Four electrons in a triple well, in one dimension

Four electrons (ħ = m = 1) move in the continuum on the whole line, in the potential v(x) = −4/cosh²(x + 2.5) − 4/cosh²(x + 0.5) − 4/cosh²(x − 2.5). They have the softened Coulomb repulsion w(r) = 0.5/√(r² + 0.0625). E is the lowest singlet, and E′ the lowest triplet.

Bounds, including those on v and orbital energies, are rounded outwards (lower ones down, upper ones up). Gaps come from the printed numbers.

Cutting the line at ±9 with Neumann conditions can only lower E, and v ≥ −0.001 outside. With one, two, three or four electrons out there, their repulsion dropped and the rest bounded as below, the energy is at least −9.172 − 0.001 = −9.173, −6.554 − 2 × 0.001 = −6.556, −3.598 − 3 × 0.001 = −3.601 or −4 × 0.001 = −0.004. So a lower bound for |x| < 9 holds on the whole line, up to −9.173.

Inside the cuts, orbitals 1 to 6 have energies of at least −3.598, −2.973, −2.875, −1.646, −1.086, −0.520. Dropping w gives E ≥ −2 × 3.598 − 2 × 2.973 = −13.142.

A preliminary trial state gives E ≤ −10.97. Bazley's inequality w ≥ P[P(w + c)⁻¹P]⁻¹P − c holds for any projection P and shift c > 0. If P keeps the orbital products with energy under the cutoff −10.97 + 6c, all others stay at or above −10.97, and a finite matrix gives the bound. Projected singly, the pairs in the orbitals (1,1,2,2), even or odd under exchange, would trade means for harmonic means:
pair | number | ⟨w⟩ | 1/⟨1/(w + 0.15)⟩ − 0.15
(1,1) even | 1 | 0.759 | 0.527
(1,2) odd | 3 | 0.589 − 0.279 ≈ 0.310 | 0.265
(1,2) even | 1 | 0.589 + 0.279 ≈ 0.868 | 0.558
(2,2) even | 1 | 0.576 | 0.321
First order is about −13.142 + 0.759 + 3 × 0.310 + 0.868 + 0.576 ≈ −10.009. The cutoff −10.07 keeps 26 singlets and gives −11.166. The best trial state's main configurations in the first eight orbitals have these uncertified weights.
orbitals | energy | in that matrix's lowest state | in the best trial state
(1,1,2,3) | −2 × 3.598 − 2.973 − 2.875 = −13.044 | 0.7233 | 0.6965
(1,1,2,2) | −2 × 3.598 − 2 × 2.973 = −13.142 | 0.2409 | 0.2343
(1,1,3,3) | −2 × 3.598 − 2 × 2.875 = −12.946 | 0.0131 | 0.0267
(1,2,3,4) | −3.598 − 2.973 − 2.875 − 1.646 = −11.092 | 0.0076 | 0.0131
(1,1,3,6) | −2 × 3.598 − 2.875 − 0.520 = −10.591 | 0.0023 | 0.0051
(2,2,3,3) | −2 × 2.973 − 2 × 2.875 = −11.696 | 0.0027 | 0.0037
(1,2,2,3) | −3.598 − 2 × 2.973 − 2.875 = −12.419 | 0.0033 | 0.0030
all others | – | 0.0068 | 0.0176

Rayleigh–Ritz with walls at ±9 gives upper bounds, and gaps are relative to w's effect, 2.16.
c | cutoff | Neumann states | lower | upper | gap | time
0.15 | −10.07 | 26 | −11.17 | −10.95 | 10% | 60 ms
0.3 | −9.17 | 66 | −11.12 | −10.96 | 7.4% | 0.096 s
0.7 | −6.77 | 298 | −11.048 | −10.983 | 3.0% | 0.23 s
1 | −4.97 | 776 | −11.030 | −10.987 | 2.0% | 0.46 s
So −11.030 ≤ E ≤ −10.987. Removing electrons in turn (the least spin is lowest, by Lieb–Mattis) leaves three electrons in [−9.1676, −9.1577], costing 1.8194 to 1.8723, then two electrons in [−6.55302, −6.55266], costing 2.60468 to 2.61494, then one electron in [−3.59707, −3.59706], costing 2.95559 to 2.95596.

The same method encloses the other states.
state | bound without w (inside the cuts) | main orbitals and weight | lower | upper | minus E
lowest triplet | −13.044 | (1,1,2,3), 96% | −11.012 | −10.969 | [−0.025, 0.061]
lowest quintet | −11.092 | (1,2,3,4), 98% | −9.6013 | −9.5944 | [1.3857, 1.4356]

Other repulsions give:
w | E | E′ − E (≥ 0 by Lieb–Mattis)
0.05/√(r² + 0.0625) | [−12.8664, −12.8647] | [0.0372, 0.0403]
0.125/√(r² + 0.0625) | [−12.5370, −12.5301] | [0.0174, 0.0309]
0.25/√(r² + 0.0625) | [−12.021, −12.001] | [0, 0.039]
0.75/√(r² + 0.0625) | [−10.102, −10.019] | [0, 0.104]